Temple's bound by hand for the lowest S level of charges −1, −1, +2 with masses 3, 2, 27

Particles 1, 2 and 3 have charges −1, −1, +2 and masses 3, 2, 27, and move in continuous space. With ħ = 1,
H = p₁²/6 + p₂²/4 + p₃²/54 − 2/r₁ − 2/r₂ + 1/r₁₂,
where r₁ and r₂ are measured from particle 3 and p₃ = −p₁ − p₂.
The S sector has L = 0 and even parity. Its continuum starts at E∞ = −5.4, the 1s energy of the pair (1, 3), whose reduced mass is 2.7. Enclose its lowest level E₁ with a single exponential, relative to the binding energy B = E∞ − E₁.

Bounds are rounded outwards (lower ones down, upper ones up). Gaps and the final percentages come from the printed numbers.

Removing the recoil. Particle 3's kinetic energy and a share of particle 1's attraction form a hydrogenic problem, so p₃²/54 − 0.2/r₁ ≥ −27 × 0.2²/2. That leaves an atom with a fixed centre:
H ≥ H′ = p₁²/6 + p₂²/4 − 1.8/r₁ − 2/r₂ + 1/r₁₂ − 0.54

The next level. Removing the positive term 1/r₁₂ lowers the first levels to −9.4 (1s1s), −6.4 (1s2s) and −5.8444… (1s3s). On 1s1s and 1s2s, r₁₂ has the matrix D ≈ [0.48020, −0.12159; −0.12159, 1.5307], and by Cauchy–Schwarz 1/r₁₂ is at least the operator that is D⁻¹ on them and 0 elsewhere (Bazley's projection). Adding D⁻¹ to their energies gives [−7.2748, 0.1688; 0.1688, −5.7333], with eigenvalues −7.2931 and −5.7150. 1s3s and the higher states stay put, so, rounding down, E₂ ≥ −5.845. With no level in between, (H − E₁)(H + 5.845) ≥ 0, which is Temple's E₁ ≥ ⟨H⟩ − σ²/(−5.845 − ⟨H⟩) for a state with ⟨H⟩ < −5.845 and variance σ².

An uncorrelated function. Take φ = exp(−5.4r₁ − r₂), with θᵢ the angle at particle i:
Hφ/φ = −3061/540 − 79/(54r₂) + 1/r₁₂ − 0.2 cos θ₃.
Here ⟨1/r₂⟩ = 1, ⟨1/r₁₂⟩ = 31293/32768 and ⟨cos θ₃⟩ = 0, so ⟨H⟩ ≈ −5.6685185 − 1.4629630 + 0.9549866 = −6.1764949, which rounds up to −6.17649. Also ⟨1/r₁₂²⟩ ≈ 1.704, ⟨1/r₂²⟩ = 2, ⟨1/(r₂r₁₂)⟩ = 1593/1024, ⟨cos² θ₃⟩ = 1/3 and ⟨cos θ₃/r₁₂⟩ = 3645/32768. The covariances of 1/r₂, 1/r₁₂ and cos θ₃ are
[1.000, 0.6007, 0; 0.6007, 0.7920, 0.1112; 0, 0.1112, 0.3333].
Weighted by the coefficients in Hφ/φ, the diagonal gives 2.1403 + 0.7920 + 0.0133 and the cross terms −1.8021, so σ² ≈ 1.144. Subtracting 1.144/0.33149 gives −9.628 ≤ E₁ ≤ −6.17649.

A correlated function. Take φ = exp(−5.4r₁ − 3.4r₂ + 0.6r₁₂):
Hφ/φ ≈ −8.6541 − 47/(270r₂) + 0.5/r₁₂ + 1.08 cos θ₁ + 1.02 cos θ₂ − 0.68 cos θ₃.
Here ⟨1/r₂⟩ = 24640/8443, ⟨1/r₁₂⟩ = 17976/8443, ⟨cos θ₁⟩ = 4267/8443, ⟨cos θ₂⟩ = 6777/8443 and ⟨cos θ₃⟩ = −753/8443, so ⟨H⟩ ≈ −8.6541 − 0.5080 + 1.0646 + 0.5458 + 0.8187 + 0.0606 = −6.6724, which rounds up to −6.672. The covariances of 1/r₂, 1/r₁₂, cos θ₁, cos θ₂ and cos θ₃ are
[9.022, 2.121, 0.3928, −0.4208, 0.04676; 2.121, 3.134, −0.1296, −0.2058, 0.3928; 0.3928, −0.1296, 0.2447, −0.03811, −0.2092; −0.4208, −0.2058, −0.03811, 0.1004, −0.07793; 0.04676, 0.3928, −0.2092, −0.07793, 0.3239].
Weighted by the coefficients in Hφ/φ, the diagonal gives 0.273 + 0.784 + 0.285 + 0.104 + 0.150 and the cross terms −0.642, so σ² ≈ 0.954. Subtracting 0.954/0.827 gives −7.826 ≤ E₁ ≤ −6.672.

For scale, a separate calculation with 91 Hylleraas terms gives −6.739847 ≤ E₁ ≤ −6.739790, whose upper end gives B ≈ 1.34. These are several choices of exp(−αr₁ − βr₂ + γr₁₂), some tuned on a coarse grid:
choice | α, β, γ | E₁ ≤ | σ² | E₁ ≥ | gap/B
hydrogenic | 5.4, 3.7241…, 0 | −6.3876 | 4.77 | −15.18 | 6.6
tuned for ⟨H⟩ at γ = 0 | 5, 2.6, 0 | −6.659 | 3.35 | −10.78 | 3.1
tuned for Temple at γ = 0 | 5.4, 1, 0 | −6.17649 | 1.144 | −9.628 | 2.6
tuned for ⟨H⟩ | 5.2, 3, 0.35 | −6.696 | 1.479 | −8.434 | 1.3
tuned for Temple | 5.4, 3.4, 0.6 | −6.672 | 0.954 | −7.826 | 0.86
exact cusps | 5.4, 3.7241…, 1.2 | −6.531 | 2.21 | −9.753 | 2.4

One more term, ψ = (1 + t f) exp(−5.4r₁ − 3.4r₂ + 0.6r₁₂), with t chosen for the lower bound:
f | t | E₁ ≤ | σ² | E₁ ≥ | gap/B
r₁₂² | −0.13 | −6.661 | 0.8557 | −7.710 | 0.78
r₁r₂ cos θ₃ | 0.64 | −6.704 | 0.59615 | −7.399 | 0.52
(r₁ − r₂)² | 0.11 | −6.683 | 0.893 | −7.749 | 0.80
r₂² | 0.5 | −6.672 | 0.8271 | −7.673 | 0.75
The table leaves out f = r₁₂, r₁r₂, r₁, r₂ and (r₁₂ − r₂), each of which removes under 3% of the lower bound's error. For f = r₁r₂ cos θ₃, in Lehmann's form, E₁ ≥ −5.845 + ‖(H + 5.845)ψ‖²/⟨ψ|H + 5.845|ψ⟩ ≈ −5.845 − (1.639 − 0.9771t + 0.7238t²)/(0.8273 + 0.08183t − 0.08860t²), which at t = 0.64 is at least −7.399.

Measured from −6.739790, that function's upper bound is 2.7% of B higher and its lower bound 49% lower, against 200% without repulsion. Bazley's small matrix itself gives E₁ ≥ −7.294, which is 41% lower, and so beats every Temple bound from these one- and two-term functions.